Foreseeing from small pieces where a 2-RDM bound needs help: 8 electrons in 8 orbitals of diazomethane

Diazomethane (CH₂N₂, SMILES C=[N+]=[N-], with its heavy atoms numbered from the left). Bond lengths in Å: C–N2 1.25; N2–N3 1.13; C–H4 1.07. We keep 8 electrons in 8 localized RHF/6-31G* orbitals, and freeze the other 14. Filled in the mean field: 1 = sp(N3), 2 = σ(C–H4), 3 = π(N2–N3), 4 = π(C–N2). Empty: 5 = π*(C–N2–N3), 6 = σ*(C–H4), 7 = outer sp(N3), 8 = outer π(N2–N3). Outer orbitals lie beyond the valence shells.

H = Σ h_pq E_pq + ½ Σ (pq|rs)(E_pq E_rs − δ_qr E_ps), where E_pq = a_p†a_q + b_p†b_q, and a and b annihilate up and down electrons. Our bounds are for this finite model, defined by these rounded integrals, with h_pq = h_qp, (pq|rs) = (qp|rs) = (rs|pq) and all others zero. Repulsion integrals under 15 were replaced by their mean field. All energies are in millihartree.
h11 = −3343, h22 = −2994, h33 = −3195, h44 = −2870, h55 = −2723, h66 = −2047, h77 = −1761, h88 = −1860, h12 = −6, h17 = 438, h26 = −244, h34 = −161, h35 = −100, h38 = 405, h45 = 162, h48 = 17, h58 = 136, h67 = 1
(11|11) = 764, (11|22) = 172, (11|33) = 552, (11|44) = 240, (11|55) = 388, (11|66) = 169, (11|77) = 625, (11|88) = 504, (22|22) = 699, (22|33) = 223, (22|44) = 408, (22|55) = 346, (22|66) = 646, (22|77) = 162, (22|88) = 191, (33|33) = 576, (33|44) = 326, (33|55) = 451, (33|66) = 220, (33|77) = 467, (33|88) = 491, (44|44) = 501, (44|55) = 456, (44|66) = 402, (44|77) = 220, (44|88) = 275, (55|55) = 504, (55|66) = 342, (55|77) = 335, (55|88) = 380, (66|66) = 650, (66|77) = 159, (66|88) = 188, (77|77) = 552, (77|88) = 445, (88|88) = 461
(13|13) = 68, (15|15) = 36, (17|17) = 129, (18|18) = 26, (24|24) = 24, (25|25) = 18, (26|26) = 155, (34|34) = 31, (35|35) = 117, (37|37) = 23, (38|38) = 84, (45|45) = 122, (46|46) = 15, (58|58) = 52, (78|78) = 59
(11|17) = −183, (11|26) = 16, (11|35) = 163, (11|38) = −127, (11|45) = −78, (11|58) = −96, (22|34) = −28, (22|35) = −71, (22|45) = 93, (22|58) = 15, (33|17) = −117, (33|26) = 29, (33|34) = 34, (33|35) = 93, (33|38) = −112, (33|45) = −96, (33|58) = −63, (44|17) = −19, (44|26) = 85, (44|34) = 18, (44|35) = −93, (44|38) = −31, (44|48) = −17, (44|58) = 33, (55|17) = −68, (55|26) = 69, (55|34) = 37, (55|35) = −34, (55|38) = −81, (55|45) = −62, (55|48) = −21, (66|34) = −26, (66|35) = −71, (66|45) = 89, (66|58) = 16, (77|17) = −122, (77|35) = 128, (77|38) = −90, (77|45) = −63, (77|58) = −71, (88|17) = −96, (88|26) = 20, (88|34) = 23, (88|35) = 91, (88|38) = −81, (88|45) = −80, (88|58) = −55
(13|15) = 48, (13|18) = −22, (13|37) = −18, (13|57) = −18, (13|78) = 56, (15|18) = −17, (15|37) = −15, (15|78) = 40, (17|35) = −60, (17|38) = 77, (17|45) = 16, (17|58) = 55, (18|37) = 24, (18|57) = 17, (24|25) = 20, (24|46) = 16, (26|35) = −20, (26|45) = 30, (34|35) = −21, (34|45) = −56, (34|58) = 15, (35|38) = −44, (35|48) = 18, (35|58) = −65, (37|57) = 16, (38|45) = 25, (38|58) = 43, (45|48) = 18, (48|58) = −16

We want to raise a lower bound on the energy E of the lowest singlet. In a large molecule, trying every condition would be too slow. Can small pieces of it, as in the method of increments, tell us which to add? The variational 2-RDM (two-electron reduced density matrix) lower bound, or bootstrap, is a semidefinite program. Its unknowns are the one- and two-body moments (expectation values), and it minimizes ⟨H⟩ under conditions that the true state meets. The moments that it finds, the minimizer, need not be those of any state. They can be taken real, and averaged over spin rotations and the changes of orbitals' signs that leave H unchanged. We start with the sum rules ⟨N⟩ = 8, ⟨E_pq N⟩ = 8⟨E_pq⟩ and ⟨S²⟩ = 0, and with ⟨O†O⟩ ≥ 0 for every O that removes two electrons (the P condition), adds two (Q) or moves one (G). At each step we try several further conditions, and keep the cheapest that gains at least three quarters as much as the best.

For orbital 1, say, α1 = a1†a1, β1 = b1†b1, α1′ = 1 − α1, n1 = E11, m1 = 2 − n1, S1 is its spin, and z1, s1 and d1 project on zero, single and double occupation. A configuration lists the number of electrons in each orbital. The upper bound comes from a trial state, here the lowest singlet eigenvector, at −14898.684. Its main configurations, with their weights rounded down, are 22220000 94.7%, 22202000 1.7%, 22022000 1.0%, 20220200 0.65%, 12120011 0.24%, 12121010 0.23%. Numbers are computed in floating point unless they are called proved. Proved bounds are rounded outwards. Unproved energies and gains can be off by 1 in their last digit, as we round them so that they add up. Working uses the printed numbers, an expectation value given without working uses the unrounded moments, and a 0 may be a small number rounded.

We group each empty orbital with the filled one with which it has the largest exchange integral (pq|pq), which gives {1,7}, {2,6}, {3,8} and {4,5}. A piece is a few of these groups, with the other orbitals frozen at their mean-field occupations. P, Q and G are exact for two electrons or two holes, so the error starts with pairs of groups. We compare them with the lowest singlet of each such piece that has two to four empty orbitals.
piece | filled orbitals | largest integral that excites both | gap
{1,2,6,7} | sp(N3) and σ(C–H4) | none | 0.003
{1,3,7,8} | sp(N3) and π(N2–N3) | (17|38) = 77 | 0.270
{1,4,5,7} | sp(N3) and π(C–N2) | (17|45) = 16 | 0.455
{2,3,6,8} | σ(C–H4) and π(N2–N3) | none | 0.001
{2,4,5,6} | σ(C–H4) and π(C–N2) | (26|45) = 30 | 0.611
{3,4,5,8} | π(N2–N3) and π(C–N2) | (38|45) = 25 | 0.588
If these errors simply added, the whole bound's would be 1.928.

Step 1. P, Q and G give −14904.818, which leaves a gap of 6.134. We show a few of the moments, rounded, in units of 10⁻⁴. We mostly pick ones that differ a lot from the trial state's, or that a test below depends on.
moment | meaning | trial state | minimizer
z1 | sp(N3) empty | 28 | 39
m1n6 | holes in sp(N3) times electrons in σ*(C–H4) | 2 | 186
m2n6 | holes in σ(C–H4) times electrons in σ*(C–H4) | 290 | 311
m4n6 | holes in π(C–N2) times electrons in σ*(C–H4) | 18 | 151
n6n7 | electrons in σ*(C–H4) times electrons in outer sp(N3) | 2 | 185
S1·S3 | spin correlation of sp(N3) and π(N2–N3) | −21 | −29
E81E73 | electrons from sp(N3) to outer π(N2–N3) and from π(N2–N3) to outer sp(N3) | 80 | −61
Against the trial state, the minimizer changes the terms of H that move no electrons by +7.41. Among the others, it saves most on moving two electrons from sp(N3) and π(N2–N3) to outer sp(N3) and outer π(N2–N3) (−2.60), then a pair from π(C–N2) to π*(C–N2–N3) (−1.97), then a pair from π(N2–N3) to π*(C–N2–N3) (−1.80).
With K = n5 + n6 + n7 + n8 electrons excited, ⟨K(K − 1)⟩/⟨K⟩ would be 1 for double excitations alone. It is 1.04 in the trial state and 2.06 in the minimizer, whose excitations come in larger bunches.

To find the numbered tests, we scan thousands of simple inequalities at the minimizer, and pick a few that it breaks, favouring short ones with a large estimated gain.

(1) The spin of sp(N3) can't pair fully with π(N2–N3) and outer sp(N3) at once. They have spin j ≤ 1, and its product with a spin ½ is at least −(j + 1)/2. So S1·(S3 + S7) ≥ −s1.
⟨s1 + S1·S3 + S1·S7⟩ = 48 + (−29) + (−32) = −13, which is impossible. The trial state gives 1.7.

(2) An odd number of electrons in σ(C–H4), π(C–N2) and σ*(C–H4) leaves a net spin. With Y = m2 + m4 − n6 − 1 and T = S2 + S4 + S6, Y + 2Tz is odd, so its square is at least 1, and averaging over rotations gives 3Y² + 4T² ≥ 3.
⟨Y²⟩ = ⟨1 − m2 − m4 + 3 n6 + 2 z2 + 2 z4 + 2 d6 + 2 m2m4 − 2 m2n6 − 2 m4n6⟩ = 10000 − 168 − 499 + 3(173) + 2(76) + 2(225) + 2(75) + 2(61) − 2(311) − 2(151) = 9802
⟨T²⟩ = ⟨¾ s2 + ¾ s4 + ¾ s6 + 2 S2·S4 + 2 S2·S6 + 2 S4·S6⟩ = ¾(16) + ¾(50) + ¾(22) + 2(−1) + 2(−14) + 2(−1) = 34
⟨3Y² + 4T² − 3⟩ = 3(9802) + 4(34) − 30000 = −458, which is impossible. The trial state gives 0.2.

Erdahl's T1 condition is ⟨O†O + OO†⟩ ≥ 0 for any sum O of products of three annihilators. The three-body terms cancel. T2 is like T1, but for products of a creator followed by two annihilators. Braces limit O to some orbitals. Doublet or quartet limits O to that spin. We can ask that a few orbitals have a positive reduced density matrix, with only the electron numbers and spins that the other orbitals can complete. Its higher moments are new unknowns, shared with any other condition on those orbitals.
A condition's cost is its number of Lagrange multipliers: one for an equation or inequality, and r(r + 1)/2 for each spin block with r rows, which makes 6304 for P, Q and G. Its gain is the rise in the bound when we add it and solve again. Its gain in its piece is defined in the same way, for the piece made of its own orbitals, with the conditions kept so far that lie there.
condition | cost | gain in its piece | gain
T1 on {2,3,6,8} | 220 | 0.000 | 0.010
quartet T2 on {1,4,5,7} | 300 | 0.429 | 0.180
quartet T2 on {3,4,5,8} | 300 | 0.583 | 0.857
density matrix of {1,2,6,7} | 945 | 0.003 | 0.076
density matrix of {1,3,7,8} | 945 | 0.270 | 1.255
density matrix of {2,4,5,6} | 945 | 0.611 | 1.326
We keep the density matrix of {2,4,5,6}, and the gap falls to 4.808.

Step 2.
moment | meaning | trial state | minimizer
m1n7 | holes in sp(N3) times electrons in outer sp(N3) | 143 | 182
m2m3 | holes in σ(C–H4) times holes in π(N2–N3) | 11 | 163
m2n8 | holes in σ(C–H4) times electrons in outer π(N2–N3) | 1 | 155
n6n8 | electrons in σ*(C–H4) times electrons in outer π(N2–N3) | 1 | 151
E71E83 | electrons from sp(N3) to outer sp(N3) and from π(N2–N3) to outer π(N2–N3) | −904 | −1067
⟨K(K − 1)⟩/⟨K⟩ is 1.91, against 1.04 in the trial state.

The negative eigenvalues of the whole T1 matrix, over spin orbitals, add up to −1648 in those units, with most weight on products of the orbitals 248 (9%), 356 (7%), 138 (5%) and 156 (5%). Those of T2 add up to −7170, led by 6†28 (2%), 5†28 (2%), 2†35 (2%) and 8†56 (2%).

(3) This tests the amplitude for moving an electron from π(N2–N3) to π(C–N2) with the T2 operators u = a3†a2a6 and v = a4†a2a6, writing (u,v) for ⟨u†v + vu†⟩.
(u,u) = ⟨α2α3′α6 + α2′α3α6′⟩ = ⟨½ m2 − ¼ m2m3 − ¼ m2n6 + ¼ m3n6 − ⅓ S2·S3 + ⅓ S2·S6 − ⅓ S3·S6⟩ = ½(161) − ¼(163) − ¼(296) + ¼(150) − ⅓(2) + ⅓(−15) − ⅓(0) ≈ −2.4, which is already impossible
(v,v) = ⟨α2α4′α6 + α2′α4α6′⟩ = ⟨½ m2 − ¼ m2m4 − ¼ m2n6 + ¼ m4n6 − ⅓ S2·S4 + ⅓ S2·S6 − ⅓ S4·S6⟩ = ½(161) − ¼(24) − ¼(296) + ¼(33) − ⅓(0) + ⅓(−15) − ⅓(0) = 3.75
(u,v) = ⟨a4†a3α2′ − a4†a3α6⟩ = ⟨⅙ E43m2 − ⅙ E43n6 + ⅙ E42E23 + ⅙ E63E46⟩ = ⅙(−30) − ⅙(16) + ⅙(−17) + ⅙(−7) ≈ −11.7
For O = u + v, (O,O) = −2.4 + 3.75 + 2(−11.7) = −22.05, which is impossible. The trial state gives 1.8.

(4) An odd number of electrons in sp(N3), π(N2–N3) and outer sp(N3) leaves a net spin. With Y = m1 + m3 − n7 − 1 and T = S1 + S3 + S7, Y + 2Tz is odd, so 3Y² + 4T² ≥ 3.
⟨Y²⟩ = ⟨1 − m1 − m3 + 3 n7 + 2 z1 + 2 z3 + 2 d7 + 2 m1m3 − 2 m1n7 − 2 m3n7⟩ = 10000 − 123 − 395 + 3(115) + 2(35) + 2(152) + 2(31) + 2(83) − 2(182) − 2(90) = 9885
⟨T²⟩ = ⟨¾ s1 + ¾ s3 + ¾ s7 + 2 S1·S3 + 2 S1·S7 + 2 S3·S7⟩ = ¾(52) + ¾(90) + ¾(53) + 2(−30) + 2(−32) + 2(17) ≈ 56
⟨3Y² + 4T² − 3⟩ = 3(9885) + 4(56) − 30000 = −121, which is impossible. The trial state gives 3.3.

T2′ extends T2 by letting each of its two squares add its own single annihilators, on any of the same orbitals, to O.
condition | cost | gain in its piece | gain
T1 on {1,4,5,7} | 220 | 0.429 | 0.085
quartet T2 on {2,4,5,6} | 300 | 0.000 | 0.000
density matrix of {1,3,7,8} | 945 | 0.270 | 1.171
T1 on {1,2,3,6,7,8} | 2695 | 0.245 | 0.320
T2′ on {1,2,6,7} | 2928 | 0.003 | 0.009
T2′ on {1,3,7,8} | 2928 | 0.267 | 0.807
T2′ on {2,3,6,8} | 2928 | 0.001 | 0.032
T2′ on {3,4,5,8} | 2928 | 0.588 | 1.300
We keep the density matrix of {1,3,7,8}, and the gap falls to 3.637.

Step 3.
moment | meaning | trial state | minimizer
m2n8 | holes in σ(C–H4) times electrons in outer π(N2–N3) | 1 | 146
m3n5 | holes in π(N2–N3) times electrons in π*(C–N2–N3) | 546 | 622
m3n8 | holes in π(N2–N3) times electrons in outer π(N2–N3) | 119 | 164
n6n8 | electrons in σ*(C–H4) times electrons in outer π(N2–N3) | 1 | 149
E71E83 | electrons from sp(N3) to outer sp(N3) and from π(N2–N3) to outer π(N2–N3) | −904 | −1032
⟨K(K − 1)⟩/⟨K⟩ is 1.70, against 1.04 in the trial state.

(5) An odd number of electrons in π(N2–N3), π*(C–N2–N3) and outer π(N2–N3) leaves a net spin. With Y = m3 − n5 − n8 + 1 and T = S3 + S5 + S8, Y + 2Tz is odd, so 3Y² + 4T² ≥ 3.
⟨Y²⟩ = ⟨1 + 3 m3 − n5 − n8 + 2 z3 + 2 d5 + 2 d8 − 2 m3n5 − 2 m3n8 + 2 n5n8⟩ = 10000 + 3(375) − 737 − 109 + 2(148) + 2(334) + 2(22) − 2(622) − 2(164) + 2(82) = 9879
⟨T²⟩ = ⟨¾ s3 + ¾ s5 + ¾ s8 + 2 S3·S5 + 2 S3·S8 + 2 S5·S8⟩ = ¾(79) + ¾(68) + ¾(66) + 2(−15) + 2(−17) + 2(−24) ≈ 48
⟨3Y² + 4T² − 3⟩ = 3(9879) + 4(48) − 30000 = −171, which is impossible. The trial state gives 100.

From here on, if no candidate gains much, we also try T2′ on one or two pieces of three groups, which we pick by an estimate on the whole molecule.
condition | cost | gain in its piece | gain
T1 on {1,4,5,7} | 220 | 0.429 | 0.007
density matrix of {1,2,6,7} | 945 | 0.003 | 0.062
density matrix of {2,3,6,8} | 945 | 0.001 | 0.140
T1 on {1,3,4,5,7,8} | 2695 | 1.990 | 2.375
T2′ on {2,4,5,6} | 2928 | 0.000 | 0.000
T2′ on {3,4,5,8} | 2928 | 0.588 | 1.148
quartet T2 on {1,2,4,5,6,7} | 4095 | 0.344 | 0.040
We keep T1 on {1,3,4,5,7,8}, and the gap falls to 1.262.

Step 4.
moment | meaning | trial state | minimizer
m1m2 | holes in sp(N3) times holes in σ(C–H4) | 2 | 32
m2m3 | holes in σ(C–H4) times holes in π(N2–N3) | 11 | 142
m2n6 | holes in σ(C–H4) times electrons in σ*(C–H4) | 290 | 296
m2n8 | holes in σ(C–H4) times electrons in outer π(N2–N3) | 1 | 128
E62E54 | electrons from σ(C–H4) to σ*(C–H4) and from π(C–N2) to π*(C–N2–N3) | −599 | −669
Against the trial state, the minimizer changes the terms of H that move no electrons by +2.47. Among the others, it saves most on moving two electrons from σ(C–H4) and π(C–N2) to π*(C–N2–N3) and σ*(C–H4) (−0.42), then a pair from π(N2–N3) to π*(C–N2–N3) (−0.38), then a pair from sp(N3) to outer sp(N3) (−0.34).
⟨K(K − 1)⟩/⟨K⟩ is 1.43, against 1.04 in the trial state.

The negative eigenvalues of T1 add up to −794, led by 248 (14%), 356 (13%), 456 (6%) and 228 (6%). Those of T2 add up to −3372, led by 6†28 (5%), 5†28 (4%), 8†56 (4%) and 2†35 (3%).

(6) This tests a diagonal element of T2 on sp(N3), σ(C–H4) and σ*(C–H4), with u = b1†a2a6.
(u,u) = ⟨β1′α2α6 + β1α2′α6′⟩ = ⟨½ m2 − ¼ m1m2 + ¼ m1n6 − ¼ m2n6 + ⅓ S1·S2 + ⅓ S1·S6 + ⅓ S2·S6⟩ = ½(160) − ¼(32) + ¼(13) − ¼(296) + ⅓(3) + ⅓(−3) + ⅓(−14) ≈ −3.4, which is impossible. The trial state gives 0.7.

condition | cost | gain in its piece | gain
T1 on {1,2,6,7} | 220 | 0.000 | 0.006
quartet T2 on {1,4,5,7} | 300 | 0.429 | 0.000
density matrix of {2,3,6,8} | 945 | 0.001 | 0.030
T2′ on {1,3,7,8} | 2928 | 0.000 | 0.000
T2′ on {3,4,5,8} | 2928 | 0.588 | 0.075
quartet T2 on {1,2,4,5,6,7} | 4095 | 0.344 | 0.019
quartet T2 on {1,3,4,5,7,8} | 4095 | 0.136 | 0.176
quartet T2 on {2,3,4,5,6,8} | 4095 | 1.035 | 0.104
T2′ on {1,3,4,5,7,8} | 30201 | 0.523 | 0.798
T2′ on {2,3,4,5,6,8} | 30201 | 1.238 | 0.446
The last addition has cut the gain of T2′ on {3,4,5,8} from 1.148 to 0.075. We keep T2′ on {1,3,4,5,7,8}, and the gap falls to 0.464.

At three of the four steps, a condition with the largest gain in its piece also gained most in the whole. These four additions cost 34786. Leaving out each addition in turn would lose 0.650, 0.000, 0.002 and 0.798. So the density matrix of {1,3,7,8} could now be dropped. For comparison, P, Q and G would leave 1.223 with all of T1 at a cost of 15792, or 0.094 with all of T2′ at a cost of 164856.

For the conditions that we kept, the Lagrange multipliers write H as a constant plus terms with nonnegative expectation values (a sum-of-squares certificate, too long to print). Rounding them and the trial state, checking in exact arithmetic and rounding the result outwards proves −14899.149 ≤ E ≤ −14898.684.
Evaluating the certificate in the trial state shows where the remaining gap is, rounded so as to add up: 0.003 in P, 0.023 in Q, 0.304 in G, 0.015 in the density matrix of {2,4,5,6}, 0.008 in T1 on {1,3,4,5,7,8} and 0.111 in T2′ on {1,3,4,5,7,8}. The other condition has under 0.001.